A spin-5 Bose gas with collision energies 2, 5, 6, 0, 9, 5: bounds for all particle numbers

N bosons of spin f = 5 share one spatial mode, so each has 11 states. With n_F the number of pairs of total spin F = 0, 2, 4, 6, 8, 10,
H = 2 n₀ + 5 n₂ + 6 n₄ + 9 n₈ + 5 n₁₀.
Bound the ground-state energy E_N for every N, and the energy per pair e = lim 2E_N/N².

Bounds are rounded outwards (lower ones down, upper ones up), and the certificate's constant and x_F terms down. Gaps and percentages come from the printed numbers.

The energy per pair is linear in the fractions x_F of pairs with each F, and any condensate bounds it from above. In one Zeeman state the x_F are squared Clebsch–Gordan coefficients, and the energies are about 5 for |5⟩, 6.895 for |4⟩, 4.363 for |3⟩, 5.163 for |2⟩, 5.133 for |1⟩ and 4.862 for |0⟩. The lowest has x = (0, 0, 0, 28/85, 24/95, 135/323). Among all superpositions of two Zeeman states, the following have the two lowest interior minima. The state √p |5⟩ + √(1 − p) |−2⟩ has at most 5 p² + 5.1626 (1 − p)² + 6.1061 p(1 − p), which is at most 4.066 at p = 13/25. The state √p |5⟩ + √(1 − p) |−1⟩ has at most 5 p² + 5.1332 (1 − p)² + 6.5810 p(1 − p), which is at most 4.178 at p = 0.519. Varying all 11 amplitudes gives e ≤ 3.991, with x ≈ (0, 0.0259, 0.2386, 0.3260, 0.0956, 0.3139).

For k = 1, …, 10, the rank-k multipole's square, N + 2 Σ R_k(F) n_F with the 6j symbol R_k(F) = 11{5 5 F; 5 5 k}, isn't negative. So G_k = Σ R_k(F) x_F ≥ −1/(N − 1), which tends to 0. Minimizing over the x_F under such conditions bounds e from below. Start from e ≥ 0 at x₆ = 1, and each time impose the violated one that gains most. Bounds come from the unrounded minima.
1. G₅ = (−156 x₀ + 22 x₂ + 40 x₄ − 59 x₆ + 66 x₈ + 9 x₁₀)/156 is −0.378 there. Imposing G₅ ≥ 0 gives e ≥ 3.575, at x₄ = 59/99 and x₆ = 40/99. In its place, G₁ (which was −0.30) would give 1.323, G₂ (which was −0.38) would give 0.552 and G₆ (which was −0.096) would give 0.174.
2. G₁ = (−30 x₀ − 27 x₂ − 20 x₄ − 9 x₆ + 6 x₈ + 25 x₁₀)/30 is −14/27 there. Imposing G₁ ≥ 0 gives e ≥ 3.904, at x₄ ≈ 0.339, x₆ ≈ 0.287 and x₁₀ ≈ 0.374. In its place, G₄ (which was −0.21) would give 3.614, G₇ (which was −0.096) would give 3.586 and G₂ (which was −0.063) would give 3.584.
3. G₄ = (234 x₀ + 36 x₂ − 107 x₄ + 36 x₆ + 36 x₈ + 36 x₁₀)/234 is −0.053 there. Imposing G₄ ≥ 0 gives e ≥ 3.930, at x₂ ≈ 0.090, x₄ ≈ 0.252, x₆ ≈ 0.264 and x₁₀ ≈ 0.394. In its place, G₇ (which was −0.032) would give 3.915.
4. G₆ = (13260 x₀ − 5066 x₂ + 2040 x₄ − 1271 x₆ + 4614 x₈ + 225 x₁₀)/13260 is −0.014 there. Imposing G₆ ≥ 0 gives e ≥ 3.944, at x₂ ≈ 0.070, x₄ ≈ 0.252, x₆ ≈ 0.281, x₈ ≈ 0.025 and x₁₀ ≈ 0.372.
All 10 now hold. As Σ x_F = 1,
2 x₀ + 5 x₂ + 6 x₄ + 9 x₈ + 5 x₁₀ ≥ 3.9438 + 10.5 G₅ + 0.2719 G₁ + 1.338 G₄ + 1.012 G₆ + 6.4781 x₀,
so for every N, 3.9438 N(N − 1) − 13.1219 N ≤ 2E_N ≤ 3.991 N(N − 1). This certificate is rounded. The unrounded one, which isn't printed, proves the stronger 3.944.

Unrounded, the best condensate has, for k ≤ 8, G₁ ≈ 0.00052, G₂ ≈ 0.069, G₃ ≈ 0.25, G₄ ≈ 0.0080, G₅ ≈ 8.2×10⁻⁵, G₆ ≈ 0.034, G₇ ≈ 0.052, G₈ ≈ 0.14. With its energy rounded up to 3.991, the excess of 0.0472 over 3.9438 comes from the certificate's terms (multiplier times value in the unrounded state), led by 1.012·0.0341 for G₆ (73%) and 1.338·0.00804 for G₄ (23%). The other 4% is rounding and smaller terms.

Any q of the bosons have at least the q-particle ground energy, so that energy per pair also bounds e. It can be taken for the plain H, or after subtracting the best multiples of the G_k.
q | levels | e ≥, plain | e ≥, with G_k | gap | time
2 | 6 | 0.000 | 3.944 | 4.1% | 2 ms
3 | 18 | 1.564 | 3.944 | 4.1% | 0.1 s
4 | 55 | 2.443 | 3.944 | 4.1% | 0.2 s
6 | 338 | 2.831 | 3.944 | 4.1% | 0.7 s
Gaps are shares of 113/22 − 3.991, the gain over the mean pair energy. So 3.944 ≤ e ≤ 3.991, with the lower bound from the unrounded certificate. With the energy capped at that upper bound, the linear program proves that the optimal condensate has x₀ ≤ 0.008 and a spin per boson, √(30 G₁), of at most 1.94.

At finite N, the bounds on E_N are:
N | ≥ (same certificate) | ≥ (linear program at this N) | ≤ (diagonalization) | ≤ (condensate)
5 | 6.6 | 12.9 | 27.8 | 40.0
6 | 19.7 | 27.2 | 42.5 | 59.9
8 | 57.9 | 67.5 | 91.5 | 111.8
9 | 82.9 | 93.5 | 121.0 | 143.7
12 | 181.5 | 194.9 | 231.4 | 263.5